Bazley's matrices for the lowest ¹Pᵒ state of Si¹²⁺

In the continuum, with a fixed nucleus, in units of 1/14 bohr and 196 hartree,
H = p₁²/2 + p₂²/2 − 1/r₁ − 1/r₂ + 1/(14r₁₂).
Bound E, the bottom of the spectrum with L = 1, S = 0 and odd parity.

Final and intermediate bounds are rounded outwards (lower ones down, upper ones up), with their coefficients rounded in the safe direction. Gaps come from the printed bounds.

1. No repulsion. The lowest ¹Pᵒ levels Eₖ are −5/8 (1s2p), −5/9 (1s3p), −17/32 (1s4p) and −13/25 (1s5p), with the continuum at −1/2, so E ≥ −0.625. The radial functions, before normalizing, are
1s: e^(−r); 2p: r·e^(−r/2); 3p: (6r − r²)e^(−r/3); 4p: (80r − 20r² + r³)e^(−r/4).

2. The matrix B of r₁₂. With x < y the two radii, r₁₂'s Legendre series contains (x²/(3y) + y)P₀ and (x³/(5y²) − x)P₁. Call their direct and exchange radial integrals Dₖ and Xₖ. For example, the 1s cloud, spherically averaged, lies at a mean distance r + 1/r − (1/r + 1/2)e^(−2r) from a point at radius r.
B₁₁ = D₀ + X₁/3 ≈ 5.10829, with D₀ = 2549/486, X₁ = −896/2187
B₁₂ = D₀ + X₁/3 ≈ −1.77172, with D₀ ≈ −1.71094, X₁ ≈ −0.18234
B₂₂ = D₀ + X₁/3 ≈ 12.5821, with D₀ ≈ 12.60947, X₁ ≈ −0.08204
B₁₃ = D₀ + X₁/3 ≈ −0.744498, with D₀ ≈ −0.7075247, X₁ ≈ −0.1109207
B₂₃ = D₀ + X₁/3 ≈ −3.74510, with D₀ ≈ −3.72841, X₁ ≈ −0.05008
B₃₃ = D₀ + X₁/3 ≈ 23.0516, with D₀ ≈ 23.0618, X₁ ≈ −0.0306

3. Projecting the repulsion. On any span of these states, 1/(14r₁₂) ≥ B⁻¹/14 by Cauchy–Schwarz, while states outside it keep at least the next bare level. With 1s2p alone, B₁₁ ≤ 5.1083 gives E ≥ min(−5/8 + 1/(14·5.1083), −5/9) ≥ −0.61102.
For more states, let M = 14B + diag(1/(Eₖ − e)). By Sylvester's law of inertia, the projected operator has as many levels below e as there are Eₖ < e, less the number of M's negative pivots. Each M below comes from the rounded B, and its pivots have the same signs with the exact B.
With 1s3p added, at e = −0.61038, above one bare level, M ≈ [3.11661, −24.80408; −24.80408, 194.3894] has pivots 3.12, −3.02. So E ≥ −0.61038.
With 1s4p added, at e = −0.61018, above one bare level, M ≈ [4.03968, −24.80408, −10.422972; −24.80408, 194.4562, −52.43140; −10.422972, −52.43140, 335.3919] has pivots 4.04, 42.2, −13.1. So E ≥ −0.61018.
Likewise, at e = −0.54919, above two bare levels, M ≈ [58.32519, −24.80408, −10.422972; −24.80408, 19.0539, −52.43140; −10.422972, −52.43140, 378.4638] has pivots 58.3, 8.51, −3.57, so the second ¹Pᵒ level is at least −0.54919.

4. A trial state. Couple the orbitals e^(−11r) (s) and r·e^(−5r) (p), which have ⟨p²⟩ = 121 and 25, and ⟨1/r⟩ = 11 and 5/2.
The first has the potential 1/r − (1/r + 11)e^(−22r), which over the second's radial density (12500r⁴/3)e^(−10r) gives F⁰ ≈ 5/2 − 0.02384186 − 0.03278255 ≈ 2.4433756. Slater's other integral is G¹ ≈ 0.4338566, and 1/r₁₂ gives F⁰ + G¹/3 ≈ 2.58799.
Multiplying the exponents by t gives ⟨H⟩ ≤ 73t² − 13.31514t, whose minimum at t ≈ 0.09120 proves E ≤ −0.60716.

Result: −0.61018 ≤ E ≤ −0.60716. Relative to the trial energy's rise above step 1, 0.01784, the gaps are 21.6% (one state), 18.0% (two states) and 16.9% (three states). Removing the outer particle within this sector takes between 21.00 and 21.60 hartrees.

Second case. Bazley's matrices for the lowest ¹Pᵒ state of Ar¹⁶⁺. With a fixed nucleus, in units of 1/18 bohr and 324 hartree,
H = p₁²/2 + p₂²/2 − 1/r₁ − 1/r₂ + 1/(18r₁₂).

1. No repulsion. As in the last case.

2. The matrix B of r₁₂. As in the last case.

3. Projecting the repulsion. On any span of these states, 1/(18r₁₂) ≥ B⁻¹/18 by Cauchy–Schwarz, while states outside it keep at least the next bare level. With 1s2p alone, B₁₁ ≤ 5.1083 gives E ≥ min(−5/8 + 1/(18·5.1083), −5/9) ≥ −0.614125.
For more states, let M = 18B + diag(1/(Eₖ − e)).
With 1s3p added, at e = −0.613608, above one bare level, M ≈ [4.16832, −31.89096; −31.89096, 243.7036] has pivots 4.17, −0.29. So E ≥ −0.613608.
With 1s4p added, at e = −0.613449, above one bare level, M ≈ [5.37663, −31.89096, −13.400964; −31.89096, 243.7509, −67.41180; −13.400964, −67.41180, 427.0944] has pivots 5.38, 54.6, −1.58. So E ≥ −0.613449.
Likewise, at e = −0.550608, above two bare levels, M ≈ [78.50691, −31.89096, −13.400964; −31.89096, 24.3578, −67.41180; −13.400964, −67.41180, 466.5870] has pivots 78.5, 11.4, −1.18, so the second ¹Pᵒ level is at least −0.550608.

4. A trial state. Couple the orbitals e^(−13r) (s) and r·e^(−6r) (p), which have ⟨p²⟩ = 169 and 36, and ⟨1/r⟩ = 13 and 3.
The first has the potential 1/r − (1/r + 13)e^(−26r), which over the second's radial density 10368r⁴e^(−12r) gives F⁰ ≈ 3 − 0.02983 − 0.04083 = 2.92934. Slater's other integral is G¹ ≈ 0.53514, and 1/r₁₂ gives F⁰ + G¹/3 ≈ 3.10772.
Multiplying the exponents by t gives ⟨H⟩ ≤ 102.5t² − 15.82734t, whose minimum at t ≈ 0.07721 proves E ≤ −0.610987.

Result: −0.613449 ≤ E ≤ −0.610987. Relative to the trial energy's rise above step 1, 0.014013, the gaps are 22.4% (one state), 18.7% (two states) and 17.6% (three states). Removing the outer particle within this sector takes between 35.95 and 36.76 hartrees.

Third case. Bazley's matrices for the lowest ¹Pᵒ state of Fe²⁴⁺. With a fixed nucleus, in units of 1/26 bohr and 676 hartree,
H = p₁²/2 + p₂²/2 − 1/r₁ − 1/r₂ + 1/(26r₁₂).

1. No repulsion. As in the last case.

2. The matrix B of r₁₂. As in the last case.

3. Projecting the repulsion. On any span of these states, 1/(26r₁₂) ≥ B⁻¹/26 by Cauchy–Schwarz, while states outside it keep at least the next bare level. With 1s2p alone, B₁₁ ≤ 5.1083 gives E ≥ min(−5/8 + 1/(26·5.1083), −5/9) ≥ −0.617471.
For more states, let M = 26B + diag(1/(Eₖ − e)).
With 1s3p added, at e = −0.617104, above one bare level, M ≈ [6.16914, −46.06472; −46.06472, 343.3820] has pivots 6.17, −0.58. So E ≥ −0.617104.
With 1s4p added, at e = −0.616990, above one bare level, M ≈ [7.97159, −46.06472, −19.356948; −46.06472, 343.4121, −97.37260; −19.356948, −97.37260, 611.0048] has pivots 7.97, 77.2, −2.89. So E ≥ −0.616990.
Likewise, at e = −0.552135, above two bare levels, M ≈ [119.09153, −46.06472, −19.356948; −46.06472, 34.7844, −97.37260; −19.356948, −97.37260, 647.2229] has pivots 119, 17.0, −4.00, so the second ¹Pᵒ level is at least −0.552135.

4. A trial state. Couple the orbitals e^(−13r) (s) and r·e^(−6r) (p), which have ⟨p²⟩ = 169 and 36, and ⟨1/r⟩ = 13 and 3.
The first has the potential 1/r − (1/r + 13)e^(−26r), which over the second's radial density 10368r⁴e^(−12r) gives F⁰ ≈ 3 − 0.02983 − 0.04083 = 2.92934. Slater's other integral is G¹ ≈ 0.53514, and 1/r₁₂ gives F⁰ + G¹/3 ≈ 3.10772.
Multiplying the exponents by t gives ⟨H⟩ ≤ 102.5t² − 15.88047t, whose minimum at t ≈ 0.07747 proves E ≤ −0.615095.

Result: −0.61699 ≤ E ≤ −0.615095. Relative to the trial energy's rise above step 1, 0.009905, the gaps are 24.0% (one state), 20.3% (two states) and 19.1% (three states). Removing the outer particle within this sector takes between 77.8 and 79.1 hartrees.